Certifying the spin gap of 4-vinylbiphenyl in the Hubbard model

The molecule is C₁₄H₁₂, with the SMILES C=Cc1ccc(-c2ccccc2)cc1. Its 14 carbons, numbered in that order, have one π orbital each, and the 15 bonds are 1–2–…–12, 13–14, 3–14, 6–13 and 7–12. The Hamiltonian is H = −t Σ hᵢⱼ + U Σ nᵢ↑nᵢ↓, where hᵢⱼ = Σσ (c†ᵢσ cⱼσ + h.c.) hops along a bond. Here t = 1 and U = 3, so energies are in units of t.

For 14 π electrons in this finite lattice model, E(M) is the lowest energy with Sᶻ = M, that is, with total spin at least M. Is the ground state a singlet, and by what margin?

Bounds are rounded outwards (lower ones down, upper ones up). Gaps and percentages come from the rounded numbers.

The Hückel levels are ±2.3073, ±2, ±1.5356, ±1 (three times) and ±0.5645, so 14 free electrons close a shell below a gap of 1.1290. Atom by atom, the frontier orbitals are (0.50, 0.28, −0.34, −0.23, 0.20, 0.35, −0.21, −0.23, 0.08, 0.28, 0.08, −0.23, 0.20, −0.23) at −0.5645 and (0.50, −0.28, −0.34, 0.23, 0.20, −0.35, −0.21, 0.23, 0.08, −0.28, 0.08, 0.23, 0.20, 0.23) at 0.5645. Atoms 1, 3, 5, 7, 9, 11 and 13 form one sublattice, against seven in the other, so Lieb's theorem gives S = 0, but not the size of the gap.

Free electrons have −18.81 at M = 0 and −17.69 at M = 1. With the interaction, matrix-product states of bond dimension 200 give E(0) ≤ −10.524 and E(1) ≤ −9.827.

The trial states suggest Δ = E(1) − E(0) ≈ 0.697, but a positive lower bound on Δ needs a lower bound on E(1) above −10.524. We minimize ⟨H⟩ over moments for which ⟨A†B⟩ is a positive semidefinite matrix, and verify the dual solution in interval arithmetic. The sector enters as ⟨A†Z⟩ = 0 for Z = Σnᵢ − 14 and, for M = 1, the total Sᶻ − 1. Moments are averaged over particle–hole conjugation and the four permutations of the atoms that preserve H. Rung 0 draws A and B from 1, cᵢσ, nᵢ, nᵢ↑nᵢ↓, cᵢ↑cᵢ↓ and the spins Sᵢ, and each later rung adds a family, all together with adjoints, spin-rotated images and i ↔ j.

rung | added | moments | seconds | E(0) ≥ | E(1) ≥ | Δ ≥ | Δ ≤
0 | – | 241 and 424 | 0.3 | −18.815 | −17.686 | −7.162 | 8.988
1 | nᵢ↓cᵢ↑ on the 14 atoms | 312 and 573 | 0.5 | −11.420 | −10.960 | −0.436 | 1.593
2 | Sᶻᵢcⱼ↑ + S⁻ᵢcⱼ↓ on the 15 bonds | 562 and 1107 | 1.7 | −10.939 | −10.367 | 0.157 | 1.112
3 | Sᶻᵢcₖ↑ + S⁻ᵢcₖ↓ on the 19 pairs i, k two bonds apart | 1079 and 2185 | 9.0 | −10.791 | −10.236 | 0.288 | 0.964
4 | c†ⱼ↓cᵢ↑cᵢ↓ on the 15 bonds | 1631 and 3343 | 26 | −10.783 | −10.217 | 0.307 | 0.956
5 | c†ᵢσ cⱼσ′ and cᵢσ cⱼσ′ on the 15 bonds | 1911 and 3975 | 36 | −10.755 | −10.177 | 0.347 | 0.928

Rung 2 is the first to prove Δ > 0, and the last bracket is 83% as wide as the expected gap. So the ground state is a singlet, and these bounds put every other spin at least 0.347 higher. The differences of each rung's two lower bounds, 0.460, 0.572, 0.555, 0.566 and 0.578 from rung 1 on, are only estimates. At rung 3, a rotation-invariant mixture with only ⟨S²⟩ ≥ 2 has 1079 moments and gives E(1) ≥ −10.781, a loss of 0.545.

Some uncertified moments at rung 5, beside the symmetry-averaged trial states', are:

moment | M = 0, optimum | M = 0, trial | M = 1, optimum | M = 1, trial
⟨Sᶻ₁⟩ | 0.000 | 0.000 | 0.248 | 0.334
⟨Sᶻ₂⟩ | 0.000 | 0.000 | 0.058 | 0.074
⟨Sᶻ₃⟩ | 0.000 | 0.000 | 0.082 | 0.089
⟨Sᶻ₄⟩ | 0.000 | 0.000 | 0.068 | 0.087
⟨Sᶻ₅⟩ | 0.000 | 0.000 | 0.039 | 0.012
⟨Sᶻ₆⟩ | 0.000 | 0.000 | 0.100 | 0.145
⟨Sᶻ₇⟩ | 0.000 | 0.000 | 0.028 | −0.011
⟨Sᶻ₈⟩ | 0.000 | 0.000 | 0.078 | 0.071
⟨h₁₂⟩ | 1.466 | 1.504 | 1.036 | 0.866
⟨h₂₃⟩ | 0.759 | 0.703 | 1.014 | 1.114
⟨h₃₄⟩ | 1.066 | 1.093 | 0.880 | 0.799
⟨h₄₅⟩ | 1.210 | 1.204 | 1.237 | 1.284
⟨h₅₆⟩ | 1.069 | 1.101 | 0.927 | 0.883
⟨h₆₇⟩ | 0.735 | 0.667 | 0.866 | 0.849
⟨h₇₈⟩ | 1.084 | 1.110 | 0.977 | 1.007
⟨h₈₉⟩ | 1.184 | 1.187 | 1.162 | 1.202

For other values of U the first rungs give these lower bounds on Δ.

U | E(0) ≤ | E(1) ≤ | difference | rung 1 | rung 2 | rung 3
1 | −15.558 | −14.553 | 1.005 | 0.699 | 0.867 | 0.893
2 | −12.793 | −11.935 | 0.858 | 0.087 | 0.512 | 0.579
4 | −8.736 | −8.188 | 0.548 | −0.806 | −0.131 | 0.068
8 | −4.905 | −4.662 | 0.243 | −1.121 | −0.466 | −0.161
16 | −2.543 | −2.426 | 0.117 | −0.756 | −0.332 | −0.088